A sum of squares for an Ising–XXZ model on a ring of seven sites

Each site has a spin ½ with Pauli matrices X, Y, Z, and a string is a product of these. Enclose the lowest eigenvalue E₀ of
  (a) H = Z₁Z₂ + Z₁Z₇ + Z₂Z₃ + Z₃Z₄ + Z₄Z₅ + Z₅Z₆ + Z₆Z₇ + 3X₁X₂ + 3Y₁Y₂ + 3X₆X₇ + 3Y₆Y₇
  (b) H = −2Z₁Z₂ − 2Z₁Z₇ − 2Z₂Z₃ − 2Z₃Z₄ − 2Z₄Z₅ − 2Z₅Z₆ − 2Z₆Z₇ + X₂X₃ + Y₂Y₃ + X₄X₅ + Y₄Y₅

Bounds are rounded outwards (lower ones down, upper ones up). Unless stated otherwise, percentages come from the rounded numbers as printed.

(a) Giving each term its own lowest eigenvalue, E₀ ≥ −19. The aim is to write the energy as a constant plus squares A†A, whose means cannot be negative. H is unchanged by the site permutation (1 7)(2 6)(3 5). Average the ground state over the group that this generates, and write ≃ between operators that then have equal means. Then H ≃ 2Z₁Z₂ + Z₁Z₇ + 2Z₂Z₃ + 2Z₃Z₄ + 6X₁X₂ + 6Y₁Y₂. In A†A, two strings with real coefficients leave a cross term only if they commute, and a relative factor i reverses that. Take
  A₁ = 1 + Z₃Z₄
    A₁² = 2 + 2Z₃Z₄
  A₂ = 12 + Z₁Z₇ + 2Z₂Z₃ + 6X₁X₂ + 6Y₁Y₂
    A₂² = 221 + 24Z₁Z₇ + 48Z₂Z₃ + 144X₁X₂ + 144Y₁Y₂ + 4Z₁Z₂Z₃Z₇ − 72Z₁Z₂
  A₃ = Z₁Y₆X₇ + Z₁X₆Y₇
    A₃² = 2 + 2Z₆Z₇ ≃ 2 + 2Z₁Z₂
Let W = 24A₁² + A₂² + 60A₃², and compare it with the energy term by term:
operator | coefficient in W | in 24H
Z₁Z₂ | −72 + 60·2 = 48 | 48
Z₁Z₇ | 24 | 24
Z₂Z₃ | 48 | 48
Z₃Z₄ | 24·2 = 48 | 48
X₁X₂ | 144 | 144
Y₁Y₂ | 144 | 144
Z₁Z₂Z₃Z₇ | 4 | 0
1 | 24·2 + 221 + 60·2 = 389 | 0
So 24H ≃ W − 389 − 4Z₁Z₂Z₃Z₇. As ⟨W⟩ ≥ 0 and no string's mean exceeds 1 in size, E₀ ≥ (−389 − 4)/24 = −131/8 = −16.375.

For an upper bound, take these blocks side by side (unnormalized, with Z = 1 on ↑):
  5|↑↓↓⟩ − 6|↓↑↓⟩ on sites 1, 2 and 3, with ⟨Z₁⟩ = ⟨Z₂Z₃⟩ = −11/61, ⟨Z₃⟩ = ⟨Z₁Z₂⟩ = −1, ⟨X₁X₂⟩ = ⟨Y₁Y₂⟩ = −60/61
  |↑⟩ on site 4, with ⟨Z₄⟩ = 1
  6|↓↑↓⟩ − 5|↓↓↑⟩ on sites 5, 6 and 7, with ⟨Z₅⟩ = ⟨Z₆Z₇⟩ = −1, ⟨Z₇⟩ = ⟨Z₅Z₆⟩ = −11/61, ⟨X₆X₇⟩ = ⟨Y₆Y₇⟩ = −60/61
A term's mean is the product of its parts' means in the blocks. This gives ⟨H⟩ = −1 + (−11/61)·(−11/61) − 11/61 − 1 − 1 − 11/61 − 1 + 3·(−60/61) + 3·(−60/61) + 3·(−60/61) + 3·(−60/61) ≤ −16.1314.

Hence −16.375 ≤ E₀ ≤ −16.1314, a gap of 1.5% of the trial energy's depth below the spectrum's mean (at 0). Numerically (uncertified) E₀ ≈ −16.1817, so the lower bound has 79% of the slack. Of the unrounded lower bound's slack in the ground state, in shares rounded to add up, the squares in turn hold 0%, 2%, 0%, and the leftover terms 98%.

(b) Term by term, E₀ ≥ −18. H is unchanged by the site permutation (1 6)(2 5)(3 4). Average the ground state over the group that this generates, and write ≃ between operators that then have equal means. Then H ≃ −4Z₁Z₂ − 4Z₁Z₇ − 4Z₂Z₃ − 2Z₃Z₄ + 2X₂X₃ + 2Y₂Y₃. Take
  A₁ = Z₃Z₄ + iZ₃Y₄X₅ − iZ₃X₄Y₅ − Z₃Z₅
    A₁†A₁ = 4 + 4X₄X₅ + 4Y₄Y₅ − 4Z₄Z₅ ≃ 4 + 4X₂X₃ + 4Y₂Y₃ − 4Z₂Z₃
Let W = A₁†A₁:
operator | in W | in 2H
Z₁Z₂ | 0 | −8
Z₁Z₇ | 0 | −8
Z₂Z₃ | −4 | −8
Z₃Z₄ | 0 | −4
X₂X₃ | 4 | 4
Y₂Y₃ | 4 | 4
1 | 4 | 0
So 2H ≃ W − 4 − 8Z₁Z₂ − 8Z₁Z₇ − 4Z₂Z₃ − 4Z₃Z₄. Thus E₀ ≥ (−4 − 8 − 8 − 4 − 4)/2 = −14.

For an upper bound, take the uniform mixture with Z₁Z₂ = Z₃Z₄ = Z₄Z₅ = Z₅Z₆ = Z₁Z₇ = Z₆Z₇ = 1. Only products of the fixed strings have nonzero means, so ⟨Z₂Z₃⟩ = 1, ⟨X₂X₃⟩ = ⟨Y₂Y₃⟩ = ⟨X₄X₅⟩ = ⟨Y₄Y₅⟩ = 0. This gives ⟨H⟩ = −2 − 2 − 2 − 2 − 2 − 2 − 2 = −14. The bounds meet, so E₀ = −14.